The monomer–dimer gas on the simple cubic lattice with third neighbours

The infinite simple cubic lattice with third neighbours has a site at each integer (r₁,r₂,r₃). Sites that differ by (1,0,0), (0,1,0) or (0,0,1) share a bond of type 1, and those that differ by (1,−1,−1), (1,−1,1), (1,1,−1) or (1,1,1) share a bond of type 2. Dimers cover bonds, no two sharing a site, with activity z on type 1 and 2z on type 2, where z = 1. Bound the pressure p = lim (ln Z)/N per site.

Bounds are rounded outwards (lower ones down, upper ones up), and the gaps between them come from the printed numbers.

By Heilmann–Lieb the matching polynomial's roots are real, with squares x ≤ 4×21 = 84, as a path continues along bonds of total weight at most 21. So p is the mean of g(x) = ½ ln(1 + x), whose derivatives alternate in sign. By Godsil, ⟨xᵏ⟩ counts closed walks of length 2k on the tree of self-avoiding paths, each outward step weighted by its activity over z.

From any site, the paths of 1, 2, … steps weigh 22, 446, 9046, 180566, and the closed walks of 2, 4, … steps 22, 22² + 6×21 + 8×2×20 = 930, 22³ + 2×22×446 + 6×21² + 8×2×20² + 9046 = 48364, then 2791450 and 171590772.
With 69 rings of 4 bonds per cell, of total weight 363, the mean first departs from that on the tree of all non-reversing paths at k = 4: 2794354 − 8×363 = 2791450.

For k = 0, 1, …, the moments mₖ = ⟨xᵏ⟩ begin 1, 22, 930, 48364, 2791450, 171590772, 11002481532, 727156115064. The means of (84 − x)xᵏ begin 62, 918, 29756, 1271126, 62891028, 3411143316.

A Gauss, Radau or Lobatto rule replaces the spectrum by a few weighted nodes with the same moments up to order K, fixing none, one or both ends of x's range as nodes. The others are the roots of a polynomial that is orthogonal under the weight which vanishes at those ends. The rule integrates a Hermite interpolant of g, whose remainder has one sign, so rules with a node at 0 give lower bounds and the others upper bounds.
K = 1: Lobatto gives (31/42) g(0) + (11/42) g(84), so p ≥ 0.581.
   Gauss gives g(22), so p ≤ 1.568.
K = 2: Radau gives (223/465) g(0) + (242/465) g(465/11), so p ≥ 0.980.
   Radau gives 0.8960 g(459/31) + (223/2145) g(84) ≈ 1.237 + 0.231, so p ≤ 1.468.
K = 3: Lobatto gives 0.4009 g(0) + 0.5490 g(32.41) + 0.05005 g(84) ≈ 0 + 0.963 + 0.111, so p ≥ 1.074.
   Gauss, from the roots of 223x² − 13952x + 99554, gives 0.7012 g(8.214) + 0.2988 g(54.35) ≈ 0.779 + 0.600, so p ≤ 1.379.
K = 4: Radau, from the roots of 49777x² − 4108345x + 64243001, gives 0.3137 g(0) + 0.4988 g(20.96) + 0.1875 g(61.57) ≈ 0 + 0.770 + 0.388, so p ≥ 1.158.
   Radau, from the roots of 250537x² − 12873451x + 70368533, gives 0.6213 g(6.219) + 0.35203 g(45.165) + 0.02663 g(84) ≈ 0.614 + 0.675 + 0.059, so p ≤ 1.348.

Gaps are relative to the last row's midpoint, p ≈ 1.26.
K | p ≥ | p ≤ | gap/p
5 | 1.187 | 1.317 | 10%
6 | 1.216 | 1.304 | 7.0%
7 | 1.227 | 1.290 | 5.0%
These rules and 7 exact moments took 2 s. The Mayer series begins 11 − 465/2 + 24182/3 − 1395725/4 ≈ −341092, with growing terms. At K = 6, knowing only x ≤ 168 gives p ≤ 1.312, and having no ceiling p ≤ 1.317, which multiply the gap by 1.1 and 1.1.

The covered share of the sites is ρ = ⟨zx/(1 + zx)⟩. Its derivatives in x alternate too, and the rules without the top node are Padé approximants. These are the first few.
ρ ≤ 22z/(1 + 22z) ≤ 0.9566
ρ ≥ 242z/(11 + 465z) ≥ 0.5084
ρ ≤ (4906z + 99554z²)/(223 + 13952z + 99554z²) ≤ 0.9185
ρ ≥ (1095094z + 44090980z²)/(49777 + 4108345z + 64243001z²) ≥ 0.6606
K = 7 gives 0.74 ≤ ρ ≤ 0.87. The Bethe approximation, which ignores rings, gives p ≈ 1.2610, and that is not excluded by the bounds.